Contact wells on a line

(a) A particle on the line has H = −d²/dx² − Σgᵢδ(x − xᵢ) (ħ²/2m = 1), with g = (3/2, −3/2) at the points 0, 1. Enclose the lowest energy E₀.
(b) As in (a), with g = (3/2, −3).

Bounds are rounded outwards (lower ones down, upper ones up). Gaps and percentages come from the rounded numbers as printed.

(a) At fixed values v on the wells, the least ∫(ψ′² + κ²ψ²) is κv·Mv. A stretch of length L adds coth κL to M's diagonal at both ends and −1/sinh κL between them, and a half-line adds 1. So E₀ ≥ −κ² exactly when κM − diag g ≥ 0, and as no off-diagonal entry is positive it is enough that κ(Mv)ᵢ ≥ gᵢvᵢ for one positive v. Rational e^κ makes M rational.

κ = ln 3 gives (coth, 1/sinh) = (5/4, 3/4) for L = 1. With v = (1, 1),
  (3/2) ln 3 ≥ 3/2, as (Mv)₁ = 9/4 − 3/4 = 3/2
  (3/2) ln 3 ≥ −3/2, as (Mv)₂ = −3/4 + 9/4 = 3/2
so E₀ ≥ −ln²3 > −1.207.

κ = ln 2 gives (coth, 1/sinh) = (5/3, 4/3) for L = 1. With v = (3, 1),
  (20/3) ln 2 ≥ 9/2, as (Mv)₁ = 8 − 4/3 = 20/3
  −(4/3) ln 2 ≥ −3/2, as (Mv)₂ = −4 + 8/3 = −4/3
so E₀ ≥ −ln²2 > −0.481.

κ = ln(9/5) gives (coth, 1/sinh) = (53/28, 45/28) for L = 1. Then v = (3, 1) has Mv = (99/14, −27/14), and κv·Mv = (297/14 − 27/14) ln(9/5) < 27/2 − 3/2 = Σgv². So E₀ ≤ −ln²(9/5) < −0.345.

So −0.481 ≤ E₀ ≤ −0.345, a gap of 34% of |E₀|. Numerically (uncertified) E₀ ≈ −0.4050. On the same scale the lower bounds −1.207 and −0.481 miss it by 198% and 19%, and the upper by 15%.

(b) κ = ln 3 gives (coth, 1/sinh) = (5/4, 3/4) for L = 1. With v = (1, 1),
  (3/2) ln 3 ≥ 3/2, as (Mv)₁ = 9/4 − 3/4 = 3/2
  (3/2) ln 3 ≥ −3, as (Mv)₂ = −3/4 + 9/4 = 3/2
so E₀ ≥ −ln²3 > −1.207.

κ = ln(9/5) gives (coth, 1/sinh) = (53/28, 45/28) for L = 1. With v = (19, 4),
  (1359/28) ln(9/5) ≥ 57/2, as (Mv)₁ = 1539/28 − 45/7 = 1359/28
  −(531/28) ln(9/5) ≥ −12, as (Mv)₂ = −855/28 + 81/7 = −531/28
so E₀ ≥ −ln²(9/5) > −0.346.

κ = ln(7/4) gives (coth, 1/sinh) = (65/33, 56/33) for L = 1. Then v = (4, 1) has Mv = (112/11, −42/11), and κv·Mv = (448/11 − 42/11) ln(7/4) < 24 − 3 = Σgv². So E₀ ≤ −ln²(7/4) < −0.313.

So −0.346 ≤ E₀ ≤ −0.313, a gap of 9.8% of |E₀|. Numerically (uncertified) E₀ ≈ −0.3373. On the same scale the lower bounds −1.207 and −0.346 miss it by 258% and 2.6%, and the upper by 7.2%.